Moment bounds for a ligand-bridged ring of ions of spin 1, 1/2 and 1/2, with an extra electron

The cluster has seven orbitals and 11 electrons, with model parameters in eV:
- ion A: orbitals d₁ and d₂ at ε = −3.4; U = 5, J = 0.8
- ligands L, M and P: orbital p at ε = −3; U = 3
- ions B and C: orbital d₁ at ε = 0; U = 5
Each atom has Σ εᵢnᵢ + U Σ nᵢ↑nᵢ↓, plus Kanamori's (U − 5J/2)nᵢnⱼ − 2J Sᵢ·Sⱼ + J(c†ᵢ↑c†ᵢ↓cⱼ↓cⱼ↑ + h.c.) for each pair of its orbitals. The hopping −t Σσ (c†ᵢσ cⱼσ + h.c.) has t = 1 for A(d₁)–L(p), B(d₁)–L(p), B(d₁)–M(p), C(d₁)–M(p), C(d₁)–P(p) and A(d₁)–P(p); t = −0.5 for L(p)–M(p), M(p)–P(p) and P(p)–L(p).

E(S) is this finite model's lowest energy with total spin S, measured from −8.2 eV, the rounded minimum without hopping. Do high-degree operators on single atoms or bilinears between atoms give the better lower bound?

Bounds are rounded outwards (lower ones down, upper ones up). Gaps and percentages come from the printed numbers, and those marked ≤ are rounded up.

Writing n(s) for n electrons with spin s, the interacting atoms have these lowest energies at and near their fillings:
- A: 1(1/2) at −3.4; 2(0) at −2.6; 2(1) at −4.2; 3(1/2) at 0.8
- L, M and P: 0(0) at 0; 1(1/2) at −3; 2(0) at −3
- B and C: 0(0) at 0; 1(1/2) at 0; 2(0) at 5

Without hopping, a lowest state has 2(1) on A, 2(0) on L, 1(1/2) on B, 2(0) on M, 2(0) on C and 2(0) on P, at −4.2 − 3 − 3 + 5 − 3. With it, numerical eigenvectors give E(1/2) ≤ −1.3054 and E(3/2) ≤ −1.0578. For certified lower bounds we minimize ⟨H⟩ over symmetric moments that make ⟨X†Y⟩ positive semidefinite for X and Y in one list for the whole cluster, in a state annihilated by Σnᵢ − 11, by the total Sᶻ − S and S⁺, and by operators that lead to an impossible sector. The list always has 1, c, c† and the bilinears within each atom.

One route adds the bilinears between atoms, which gives the D, Q and G conditions. The other makes each interacting atom's density matrix positive, and adds the spin-½ parts of its cubic operators c†cc and quintic ones c†c†ccc, with adjoints, in which just one orbital, a hopping one, appears an odd number of times. For example, with A's orbitals numbered in order, the commutator of c₁↑ with that atom's energy is −3.4c₁↑ + 5n₁↓c₁↑ + 2.6n₂↑c₁↑ + 3.4n₂↓c₁↑ − 0.8S⁻₂c₁↓ + 0.8c†₁↓c₂↓c₂↑. Spin dressing adds Sᶻc↑ + S⁻c↓, with an ion's spin and another atom's hopping electron.

constraints | moments for each S | seconds | E(1/2) ≥ | E(3/2) ≥ | gap/|E(1/2)|
atomic density matrices | 114, 114 | 0.1 | −1.834 | −1.170 | 40%
those + cubic | 200, 200 | 0.5 | −1.415 | −1.0609 | 8.4%
those + cubic + quintic | 248, 248 | 0.5 | −1.3800 | −1.0609 | 5.7%
DQG | 595, 595 | 1.6 | −1.418 | −1.0579 | 8.6%
DQG + atomic density matrices | 600, 600 | 3.6 | −1.3319 | −1.0579 | 2.0%
both routes | 684, 684 | 4.3 | −1.3163 | −1.0579 | 0.83%
both + spin dressing | 943, 943 | 11 | −1.3092 | −1.0579 | 0.29%

For the doublet, which hopping takes down to −1.31 eV, DQG leaves 1.5 times the gap that the atomic route does. The trial states put the quartet 247.6 meV above the doublet, and the table proves at least 247.5 meV. These are some uncertified optimal moments for S = 1/2, each rounded on its own, where a hop is Σσ (c†c + h.c.).

mean of | first row | with cubic | DQG | last row | trial state, symmetrized
electrons in A(d₁) | 1.000 | 1.033 | 1.323 | 1.379 | 1.432
electrons in A(d₂) | 2.000 | 1.782 | 1.211 | 1.131 | 1.000
electrons in L(p) | 1.894 | 1.905 | 1.927 | 1.915 | 1.915
electrons in B(d₁) | 1.161 | 1.238 | 1.347 | 1.375 | 1.413
electrons in M(p) | 1.889 | 1.899 | 1.917 | 1.911 | 1.911
spin squared on A | 0.750 | 0.935 | 1.287 | 1.341 | 1.443
spin squared on B | 0.629 | 0.565 | 0.485 | 0.463 | 0.435
hop A(d₁)–L(p) | 0.547 | 0.478 | 0.342 | 0.399 | 0.391
hop L(p)–B(d₁) | 0.490 | 0.410 | 0.380 | 0.405 | 0.402
hop L(p)–M(p) | −0.182 | −0.153 | −0.137 | −0.158 | −0.162
hop L(p)–P(p) | −0.192 | −0.163 | −0.126 | −0.157 | −0.160
spin product of A and B | −0.174 | −0.307 | −0.263 | −0.243 | −0.256

Scaling every hopping changes the comparison as follows.

S | factor | E(S) ≤ | with cubic | gap | DQG | gap
1/2 | 0.25 | −0.0756 | −0.0781 | 3.3% | −0.380 | 403%
1/2 | 0.5 | −0.3127 | −0.3266 | 4.4% | −0.562 | 80%
1/2 | 2 | −4.9674 | −5.299 | 6.7% | −4.9719 | 0.091%
1/2 | 4 | −15.37839 | −15.579 | 1.3% | −15.37840 | ≤0.01%
3/2 | 0.25 | −0.067618 | −0.06795 | 0.49% | −0.067619 | ≤0.01%
3/2 | 0.5 | −0.27186 | −0.2734 | 0.57% | −0.27187 | ≤0.01%
3/2 | 2 | −3.65984 | −3.65989 | ≤0.01% | −3.65986 | ≤0.01%
3/2 | 4 | −10.54828 | −10.54831 | ≤0.01% | −10.54829 | ≤0.01%